Barta's rule for spinless fermions on a graph of six sites and eight bonds

The bonds ⟨ij⟩ are 1–2, 1–3, 2–4, 2–5, 3–5, 3–6, 4–6, 5–6. N fermions have H = Σ [V nᵢnⱼ − t(cᵢ†cⱼ + cⱼ†cᵢ)]. Does Barta's rule, that E₀ ≥ min Hψ/ψ for positive ψ, apply to the lowest level E₀ of the sector named? Enclose that level.
  (a) N = 2; t = 2; V = 1; even under the site swap (1 4)(3 6)
  (b) N = 2; t = 1; V = 2; even under the site swap (1 4)(3 6)
  (c) N = 2; t = −1 on 2–5, 3–5, 5–6 and 3 elsewhere; V = −1 on 2–5, 4 on 1–2, 2–4, 3–6 and −4 elsewhere; even under the site swap (1 4)(3 6)

Bounds are rounded outwards (lower ones down, upper ones up). Percentages come from the rounded numbers as printed.

(a) Label each site by its occupation, and order the creation operators by site. A symmetry relabels them, and reordering gives a sign. The amplitudes (with their weights) are ψ₁ on 110000 (2), ψ₂ on 101000 (2), ψ₃ on 100010 (2), ψ₄ on 100001 (2), ψ₅ on 011000 (2), ψ₆ on 010010 (1), ψ₇ on 001010 (2). Configurations unrelated to these vanish in this sector. The weight w counts the configurations that share an amplitude, up to a sign. H is symmetric for the squared norm Σ wψ², and ⟨H⟩ = Σ wψ(Hψ)/Σ wψ². Now
  (Hψ)₁ = ψ₁ − 2ψ₃ + 2ψ₅
  (Hψ)₂ = ψ₂ − 2ψ₃ − 2ψ₄ − 2ψ₅
  (Hψ)₃ = −2ψ₁ − 2ψ₂ − 2ψ₄ − 2ψ₆ − 2ψ₇
  (Hψ)₄ = −2ψ₂ − 2ψ₃ − 2ψ₅
  (Hψ)₅ = 2ψ₁ − 2ψ₂ − 2ψ₄ − 2ψ₅ − 2ψ₆ + 2ψ₇
  (Hψ)₆ = −4ψ₃ − 4ψ₅ + ψ₆
  (Hψ)₇ = −2ψ₃ + 2ψ₅ − ψ₇
The rule needs every off-diagonal element of H to be negative or zero. Around ψ₃ → ψ₁ → ψ₅ → ψ₂ → ψ₃ the elements are −2, 2, −2, −2. An odd number are positive, and changing the signs of amplitudes keeps the elements' product. So they cannot all be made negative, and the rule does not apply.

For an upper bound, ψ = (−1, 6, 5, 6, 10, 8, −2) has Hψ = (9, −36, −34, −42, −66, −52, 12) and ⟨H⟩ = (−18 − 432 − 340 − 504 − 1320 − 416 − 48)/(2 + 72 + 50 + 72 + 200 + 64 + 8) = −171/26 ≤ −6.5769.

Making every off-diagonal element negative can only lower E₀, as replacing ψ by |ψ| shows, and then the rule holds. That matrix maps (2, 3, 4, 3, 5, 4, 3) to (−16, −21, −30, −24, −40, −32, −21), so E₀ ≥ −8. Completing squares keeps the signs:
  ⟨ψ|H + 7|ψ⟩ = 2(−ψ₃ − ψ₅ + 2ψ₆)² + (4/3)(−ψ₃ + ψ₅ + 3ψ₇)² + (4ψ₁ − ψ₃ + ψ₅)² + (4ψ₂ − ψ₃ − ψ₄ − ψ₅)² + (1/13)(−5ψ₃ + 13ψ₄ − 5ψ₅)² + (1/4173)(−101ψ₃ + 107ψ₅)² + (460/107)ψ₃² ≥ 0,
so E₀ ≥ −7.

Hence −7 ≤ E₀ ≤ −6.5769, a gap of 6.4% of the trial energy's depth below the best unsymmetrized configuration (at 0). Numerically (uncertified) E₀ ≈ −6.5903, so the lower bound has 97% of the slack.

(b) Now
  (Hψ)₁ = 2ψ₁ − ψ₃ + ψ₅
  (Hψ)₂ = 2ψ₂ − ψ₃ − ψ₄ − ψ₅
  (Hψ)₃ = −ψ₁ − ψ₂ − ψ₄ − ψ₆ − ψ₇
  (Hψ)₄ = −ψ₂ − ψ₃ − ψ₅
  (Hψ)₅ = ψ₁ − ψ₂ − ψ₄ − ψ₅ − ψ₆ + ψ₇
  (Hψ)₆ = −2ψ₃ − 2ψ₅ + 2ψ₆
  (Hψ)₇ = −ψ₃ + ψ₅ + ψ₇
Around ψ₃ → ψ₁ → ψ₅ → ψ₂ → ψ₃ the elements are −1, 1, −1, −1, so again the rule does not apply.

For an upper bound, ψ = (−1, 5, 6, 7, 11, 7, −1) has Hψ = (3, −14, −17, −22, −32, −20, 4) and ⟨H⟩ = (−6 − 140 − 204 − 308 − 704 − 140 − 8)/(2 + 50 + 72 + 98 + 242 + 49 + 2) = −302/103 ≤ −2.9320.

With its off-diagonal elements made negative, H maps (4, 5, 8, 7, 11, 7, 5) to (−11, −16, −28, −24, −39, −24, −14), so E₀ ≥ −39/11 ≥ −3.5455. Better,
  ⟨ψ|H + 3|ψ⟩ = (1/2)(−ψ₃ + ψ₅ + 4ψ₇)² + (2/5)(5ψ₁ − ψ₃ + ψ₅)² + (1/5)(−2ψ₃ − 2ψ₅ + 5ψ₆)² + (2/3)(−ψ₂ − ψ₃ + 3ψ₄ − ψ₅)² + (4/21)(7ψ₂ − 2ψ₃ − 2ψ₅)² + (1/4270)(−93ψ₃ + 61ψ₅)² + (258/305)ψ₃² ≥ 0,
so E₀ ≥ −3.

Hence −3 ≤ E₀ ≤ −2.9320, a gap of 2.3% of the trial energy's depth below the best unsymmetrized configuration (at 0). Numerically E₀ ≈ −2.9370, so the lower bound has 93% of the slack.

(c) Now
  (Hψ)₁ = 4ψ₁ + ψ₃ + 3ψ₅
  (Hψ)₂ = −4ψ₂ + ψ₃ − 3ψ₄ − 3ψ₅
  (Hψ)₃ = ψ₁ + ψ₂ + ψ₄ − 3ψ₆ − 3ψ₇
  (Hψ)₄ = −3ψ₂ + ψ₃ − 3ψ₅
  (Hψ)₅ = 3ψ₁ − 3ψ₂ − 3ψ₄ − 3ψ₅ + ψ₆ − ψ₇
  (Hψ)₆ = −6ψ₃ + 2ψ₅ − ψ₆
  (Hψ)₇ = −3ψ₃ − ψ₅ − 7ψ₇
Around ψ₃ → ψ₁ → ψ₅ → ψ₂ → ψ₃ the elements are 1, 3, −3, 1, so again the rule does not apply.

For an upper bound, ψ = (−1, 6, −2, 4, 6, −3, 0) has Hψ = (12, −56, 18, −38, −54, 27, 0) and ⟨H⟩ = (−24 − 672 − 72 − 304 − 648 − 81)/(2 + 72 + 8 + 32 + 72 + 9) = −1801/195 ≤ −9.2358. Yet (2, 2, 1, 1, 1, 1, 3) goes to (12, −13, −7, −8, −8, −5, −25), from which the rule would give the false E₀ ≥ −25/3.

With its off-diagonal elements made negative, H maps (3, 10, 7, 7, 11, 7, 10) to (−28, −101, −71, −70, −110, −71, −102), so E₀ ≥ −51/5 = −10.2. Better,
  ⟨ψ|H + 10|ψ⟩ = (2/3)(−3ψ₃ − ψ₅ + 3ψ₇)² + (1/9)(−6ψ₃ + 2ψ₅ + 9ψ₆)² + (1/7)(14ψ₁ + ψ₃ + 3ψ₅)² + (1/3)(6ψ₂ + ψ₃ − 3ψ₄ − 3ψ₅)² + (1/17)(3ψ₃ + 17ψ₄ − 9ψ₅)² + (1/6783)(247ψ₃ + 41ψ₅)² + (614/171)ψ₅² ≥ 0,
so E₀ ≥ −10.

Hence −10 ≤ E₀ ≤ −9.2358, a gap of 15% of the trial energy's depth below the best unsymmetrized configuration (at −4). Numerically E₀ ≈ −9.2465, so the lower bound has 99% of the slack.